Ising model on the rectangular lattice, with J₁, J₂, J₄ and Y

The infinite rectangular lattice consists of the integer points (x, y), with metric R² = x² + 2y². Each site has a spin σ = ±1, and H = Σ J σᵢσⱼ + Σ Y σᵢσⱼσₖσₗ, counting each pair once, with couplings labelled by symmetry class. Y acts on every image of the 4-site cluster (0,0), (1,0), (2,0), (0,1) (4 per site).

class | R² | example | pairs per site
1 | 1 | (0,0) to (1,0) | 1
2 | 2 | (0,0) to (0,1) | 1
4 | 4 | (0,0) to (2,0) | 1

Bound the ground-state energy per site, E₀, for (J₁, J₂, J₄, Y) = (3, −1, 3, −1) and (8, 7, 7, 3).

With spatial averages C = ⟨σᵢσⱼ⟩ and U = ⟨σᵢσⱼσₖσₗ⟩, the energy per site is E = J₁C₁ + J₂C₂ + J₄C₄ + 4YU. An inequality that holds in every state of a small cluster can be averaged over all the cluster's symmetry images. That makes it a linear constraint on these moments in any configuration, periodic or not. Below, a, b, c, … are the values on a cluster's sites, in order, and brackets give the classes of their pairs. Each step adds a constraint that the last optimum violates, and minimizes E again. The steps were picked from a wider search, with the final certificate known.

For (3, −1, 3, −1), E = 3C₁ − C₂ + 3C₄ − 4U. Term by term, E ≥ −11 at the moments (C₁, C₂, C₄, U) = (−1, 1, −1, 1).
On the straight row a (0,0), b (1,0), c (2,0) [ab, bc in class 1; ac in 4], ⟨(a+b+c)²⟩ = 3 + 4C₁ + 2C₄ ≥ 1, as the sum is odd, so L₁ = 1 + 2C₁ + C₄ ≥ 0. It was −2 at the last optimum; now linear programming gives E ≥ −8 at (0, 1, −1, 1).
On the 4-site cluster a (0,0), b (1,0), c (2,0), d (0,1), add these lines, whose means follow the arrows:
  bc → C₁
  −ad → −C₂
  −abcd → −U
Over 2⁴ states the least sum is −1, so L₂ = 1 + C₁ − C₂ − U ≥ 0. It was −1; now E ≥ −7 at (0, 0, −1, 1).
On a (0,0), b (1,0), c (2,0), d (0,1), e (2,1), add:
  de → C₄
  −(abcd + abce) → −2U
Over 2⁵ states the least sum is −1, so L₃ = 1 + C₄ − 2U ≥ 0. It was −2; now E ≥ −4 at (0, 1, −1, 0).
The certificate is E + 4 = (5/4)L₁ + (1/2)L₂ + (7/4)L₃ + (1/2)(1 − C₂), in which no term is negative. From above, a search of periodic cells suggests σ = −1 only where x ≡ 0, 1 mod 4 (4-site cell). Per cell 2 of 4, 0 of 4 and 4 of 4 pairs are antiparallel, which matches the optimum, so E₀ = −4.
Relative to the ordering energy (a uniformly random configuration’s energy minus this one’s), 4, the gap went 175%, 100%, 75%, 0, and dropping one constraint reopens it to 50% (L₁), 25% (L₂) or 75% (L₃). For general couplings the multipliers are (J₁ + 2J₄ + 4Y)/4 on L₁, (J₁ − 2J₄ − 4Y)/2 on L₂, (2J₄ − J₁ − 4Y)/4 on L₃ and (2J₄ + 4Y − J₁ − 2J₂)/2 on (1 − C₂). Varying J₂ alone, the proof holds for J₂ ≤ −1/2. Above −1/2 the structure is beaten by σ = −1 only where x + y ≡ 0 mod 2 (2-site cell), with moments (−1, −1, 1, 1).

For (8, 7, 7, 3), E = 8C₁ + 7C₂ + 7C₄ + 12U. With L₁ to L₃, E ≥ −26 at (0, −1, −1, −1).
On the sites of L₂, add:
  bc → C₁
  ad → C₂
  abcd → U
Over 2⁴ states the least sum is −1, so L₄ = 1 + C₁ + C₂ + U ≥ 0. It was −1; now E ≥ −19 at (0, 0, −1, −1).
On the sites of L₃, add:
  de → C₄
  abcd + abce → 2U
Over 2⁵ states the least sum is −1, so L₅ = 1 + C₄ + 2U ≥ 0. It was −2; now E ≥ −14 at (0, −1, −1, 0).
The certificate is E + 14 = (5/2)L₁ + 3L₄ + (9/2)L₅ + 4(1 + C₂). Take σ = −1 only where x + 2y ≡ 0, 1 mod 4 (4-site cell). Per cell 2 of 4, 4 of 4 and 4 of 4 pairs are antiparallel, which matches the optimum, so E₀ = −14.
Relative to the ordering energy, 14, the gap went 86%, 36%, 0, and dropping one constraint reopens it to 7.1% (L₁), 43% (L₄) or 36% (L₅). The simpler choice of σ = −1 only where x ≡ 0 mod 2 (2-site cell) has moments (−1, 1, 1, −1), so the certificate's nonzero term is 1 + C₂ = 2, and it lies 4·2 = 8 above the lower bound.

The searches whose results were kept took 1 s.